Closed-form bounds for a C₂₂H₁₆ hydrocarbon with four hexagons in the Hubbard model

The molecule is C₂₂H₁₆, with the SMILES C=CC=Cc1cccc2cc3c(ccc4ccccc43)cc12. Its 22 carbons, numbered in that order, have one π orbital each, and the 25 bonds are 1–2–…–20, 21–22, 5–22, 9–22, 11–20, 12–21 and 15–20. The Hamiltonian is H = −t Σ hᵢⱼ + U Σ nᵢ↑nᵢ↓, where hᵢⱼ = Σσ (c†ᵢσ cⱼσ + h.c.) hops along a bond. Here t = 1 and U = 12, so energies are in units of t.

We bracket E₀, the lowest energy of this finite lattice model with 22 π electrons, from the bond graph and its spectrum. Working figures are rounded, while bounds come from interval arithmetic.

Bounds are rounded outwards (lower ones down, upper ones up), and working figures to the nearest. Gaps and percentages come from the printed bounds.

The graph is bipartite, with the 11 atoms 1, 3, 5, 7, 9, 11, 13, 15, 17, 19 and 21 on one sublattice and 11 on the other, so by Lieb's theorem the ground state has spin 0. Its adjacency matrix A has no zero eigenvalues, and the eigenvalues are ±x, where y = x² solves y¹¹ − 25y¹⁰ + 265y⁹ − … − 49 = 0. So x = 2.50174, 2.23879, 1.83087, 1.67489, 1.46628, 1.33196, 1.20169, 1.05900, 0.74211, 0.64287 and 0.34372. Dropping the repulsion gives E₀ ≥ −2Σx ≥ −30.068.

At half filling the repulsion equals 6Σ(nᵢ − 1)². Shared equally among each atom's bonds, it leaves 25 dimers, whose lowest states are singlets at w/2 − √(w²/4 + 4), with w the mean of 12/degree over the two ends.

degrees | bonds | w | energy ≥
1 and 2 | 1 | 9 | −0.4245
2 and 2 | 8 | 6 | −0.6056
2 and 3 | 11 | 5 | −0.7016
3 and 3 | 5 | 4 | −0.8285

These add up to −17.1294. Give each atom all of its repulsion and half of each hop. Its d neighbours act as one orbital with hopping √d/2, so that star's lowest energy is 3 − √(9 + d). With one of degree 1, 14 of degree 2 and seven of degree 3, E₀ ≥ −0.1623 − 14×0.3167 − 7×0.4642 = −7.8455.

Langer and Mattis's bound splits H − 66 by spin, into two copies of Tσ + 3Σsᵢ(nᵢσ − ½), where Tσ is one spin's hopping and sᵢ = 2nᵢ,−σ − 1 = ±1 is conserved. With s the diagonal matrix of those signs, each is at least −½tr√(A² + 9 − 3(As + sA)). Changing sign on one sublattice reverses only the last term, so by concavity it can be dropped:
E₀ ≥ 66 − tr√(A² + 9) ≈ 66 − 2(3.9062 + 3.7433 + 3.5146 + 3.4359 + 3.3392 + 3.2824 + 3.2317 + 3.1814 + 3.0904 + 3.0681 + 3.0196) = −7.6256, and the certified bound is E₀ ≥ −7.626.

For upper bounds, let the two spins fill the negative levels of −A with opposite staggered potentials ±Δ. At Δ = 5.8, with ω = √(x² + Δ²), each eigenvalue ±x contributes −x²/ω to the hopping energy and Δ/ω to the total staggered moment.

x | eigenvalues | ω | x²/ω | Δ/ω
2.50174 | 2 | 6.31654 | 0.99084 | 0.91822
2.23879 | 2 | 6.21709 | 0.80619 | 0.93291
1.83087 | 2 | 6.08211 | 0.55114 | 0.95362
1.67489 | 2 | 6.03699 | 0.46468 | 0.96074
1.46628 | 2 | 5.98247 | 0.35938 | 0.96950
1.33196 | 2 | 5.95098 | 0.29812 | 0.97463
1.20169 | 2 | 5.92318 | 0.24380 | 0.97920
1.05900 | 2 | 5.89589 | 0.19021 | 0.98374
0.74211 | 2 | 5.84728 | 0.09419 | 0.99191
0.64287 | 2 | 5.83552 | 0.07082 | 0.99391
0.34372 | 2 | 5.81018 | 0.02033 | 0.99825

The hopping energy is −8.17940, and the moment per atom is m = 0.968785. Each atom's double occupancy is (1 − mᵢ²)/4, and uneven moments only lower the total, so this spin-density wave's repulsion is at most 66(1 − m²) ≈ 4.05607, and E₀ ≤ −4.123. A self-consistent unrestricted determinant reaches −4.126, with |n↑ − n↓| = 0.99 (1), 0.97 (2, 3, 4, 6, 7, 8, 10, 13, 14, 16, 17, 18, 19, 21) and 0.96 (5, 9, 11, 12, 15, 20, 22) on the atoms in brackets.

A product of singlets puts the six-electron ground state on the hexagons {5, 6, 7, 8, 9, 22} and {15, 16, 17, 18, 19, 20} (at most −1.3998 each) and the two-electron one on 1–2, 3–4, 10–11, 12–21 and 13–14 (6 − √40 = −0.3246 each). The other eight bonds average to zero, so E₀ ≤ −4.422.

With the product of singlets, −7.626 ≤ E₀ ≤ −4.422, a gap of 72% of that state's binding energy from separate atoms. Redoing the closed-form constructions at other U, with Δ retuned (to 0, the free determinant, for U ≤ 2), gives:

U | E₀ ≥ | ≤ spin-density wave | ≤ product of singlets | gap to the best of these
0.5 | −27.488 | −27.317 | −23.378 | 0.63%
1 | −25.229 | −24.567 | −21.009 | 2.7%
2 | −21.504 | −19.067 | −16.999 | 13%
4 | −16.270 | −11.491 | −11.479 | 42%
8 | −10.536 | −6.107 | −6.456 | 63%
16 | −5.925 | −3.106 | −3.351 | 77%